A wire network of eight cells at flux 1/8 per square

1 2 3 ·
4 5 6 ·
4 7 7 8

Equal digits mark the unit squares of one cell, and thin wires follow the cells' outlines. With f = 1/8 flux quanta per square, bound the lowest eigenvalue λ of (−i d/ds − a)², where a is the vector potential along a wire and junctions are Kirchhoff. In a superconductor, λ sets the Little–Parks shift of Tc.

Bounds are rounded outwards (lower ones down, upper ones up). Percentages come from the printed bounds.

From the picture's lower left corner, the junctions are at A(1, 3), B(2, 3), C(0, 2), D(1, 2), E(2, 2), F(3, 2), G(1, 1), H(2, 1), I(3, 1), J(1, 0), K(3, 0). A ring of length P whose flux is δ from an integer costs at least (2πδ/P)². Share out each wire's kinetic energy among rings:

cells enclosed | wires | P | flux | level | share | share×level ≥
8 | IK IK′ | 4 | 1/8 | π²/256 | 1/2 | 0.0192
1, 2 | AB AC BE CD DE | 6 | 1/4 | π²/144 | 1/2 | 0.0342
1, 4 | AC AD CJ DG GJ | 8 | 3/8 | 9π²/1024 | 1/2 | 0.0433
2, 3 | AB AD BF DE EF | 6 | 1/4 | π²/144 | 1/2 | 0.0342
3, 6 | BE BF EH FI HI | 6 | 1/4 | π²/144 | 1/2 | 0.0342
4, 7 | CD CJ DG GH HI IK JK | 10 | 1/2 | π²/100 | 1/2 | 0.0493
6, 7, 8 | EF EH FI GH GJ IK′ JK | 10 | 1/2 | π²/100 | 1/2 | 0.0493

No wire's shares may exceed 1 in all, and each wire collects share×level from every ring through it. The phase θ is for later.

wire | cells beside it | ℓ | θ = 2πf∫x dy | share used | cost per probability
AB | 2 | 1 | 0 | 1 | 0.0342 + 0.0342 = 0.0684
AC | 1 | 2 | 0 | 1 | 0.0342 + 0.0433 = 0.0775
AD | 1, 2 | 1 | −π/4 | 1 | 0.0433 + 0.0342 = 0.0775
BE | 2, 3 | 1 | −π/2 | 1 | 0.0342 + 0.0342 = 0.0684
BF | 3 | 2 | −3π/4 | 1 | 0.0342 + 0.0342 = 0.0684
CD | 1, 4 | 1 | 0 | 1 | 0.0342 + 0.0493 = 0.0835
CJ | 4 | 3 | 0 | 1 | 0.0433 + 0.0493 = 0.0926
DE | 2, 5 | 1 | 0 | 1 | 0.0342 + 0.0342 = 0.0684
DG | 4, 5 | 1 | −π/4 | 1 | 0.0433 + 0.0493 = 0.0926
EF | 3, 6 | 1 | 0 | 1 | 0.0342 + 0.0493 = 0.0835
EH | 5, 6 | 1 | −π/2 | 1 | 0.0342 + 0.0493 = 0.0835
FI | 6 | 1 | −3π/4 | 1 | 0.0342 + 0.0493 = 0.0835
GH | 5, 7 | 1 | 0 | 1 | 0.0493 + 0.0493 = 0.0986
GJ | 4, 7 | 1 | −π/4 | 1 | 0.0433 + 0.0493 = 0.0926
HI | 6, 7 | 1 | 0 | 1 | 0.0342 + 0.0493 = 0.0835
IK | 7, 8 | 1 | −3π/4 | 1 | 0.0192 + 0.0493 = 0.0685
IK′ | 8 | 3 | −π | 1 | 0.0192 + 0.0493 = 0.0685
JK | 7 | 2 | 0 | 1 | 0.0493 + 0.0493 = 0.0986

The cheapest wire bounds the whole, so λ ≥ 0.0684, set by AB, BE, BF and DE. From above, London's trial state has constant modulus. If its phase winds (0, 0, 0, 0, 0, 0, 1, 0) times around the cells, its loop currents 2πj obey Kirchhoff's equations, with lengths as resistances and winding − flux as the source:

4j₁ − j₂ − j₄ = −1/8
−j₁ + 4j₂ − j₃ − j₅ = −1/8
−j₂ + 4j₃ − j₆ = −1/8
−j₁ + 6j₄ − j₅ − j₇ = −1/4
−j₂ − j₄ + 4j₅ − j₆ − j₇ = −1/8
−j₃ − j₅ + 4j₆ − j₇ = −1/8
−j₄ − j₅ − j₆ + 6j₇ − j₈ = 1 − 1/4
−j₇ + 4j₈ = −1/8

Thus j ≈ (−0.0588, −0.0697, −0.0558, −0.0403, −0.0393, −0.0285, 0.1062, −0.0047), and Σj×(right side) ≈ 0.1218. Times 4π², over the total length 25, this gives λ ≤ 0.1924. The windings (0, 0, 0, 0, 0, 0, 0, 0) give the next-lowest value, 0.1984.

Solving on each wire gives an exact count. The levels below k² number Σ⌊kℓ/π⌋ plus the negative pivots of the Hermitian matrix with diagonal Σ cot kℓ and off-diagonals −Σexp(iθ)/sin kℓ.

Here every kℓ is below π, so only the pivots count.

k | pivots, A to K | count
0.3759 | 6.14, 4.93, 3.64, 5.56, 6.58, 3.84, 5.61, 3.99, 3.36, 1.59, 0.00028 | 0
0.376 | 6.14, 4.93, 3.64, 5.55, 6.57, 3.84, 5.61, 3.99, 3.35, 1.58, −0.0033 | 1

The count gives 0.141300 ≤ λ ≤ 0.141376. The rings reach 48% of that upper bound, and London's exceeds it by 36%.

The three methods at this and other fields:

flux f | rings' bound, best shares | λ | London's bound | windings
1/16 | 0.0284 | 0.0481 to 0.0482 | 0.0496 | (0, 0, 0, 0, 0, 0, 0, 0)
1/8 | 0.0700 | 0.141300 to 0.141376 | 0.193 | (0, 0, 0, 0, 0, 0, 1, 0)
3/16 | 0.0941 | 0.211 to 0.212 | 0.267 | (0, 0, 0, 0, 0, 0, 1, 0)
1/4 | 0.123 | 0.242 to 0.243 | 0.323 | (0, 0, 0, 1, 0, 0, 1, 0)
3/8 | 0.0986 | 0.230 to 0.231 | 0.404 | (0, 1, 0, 1, 0, 0, 1, 0)
1/2 | 0.126 | 0.228 to 0.229 | 0.450 | (0, 1, 0, 1, 0, 1, 1, 1)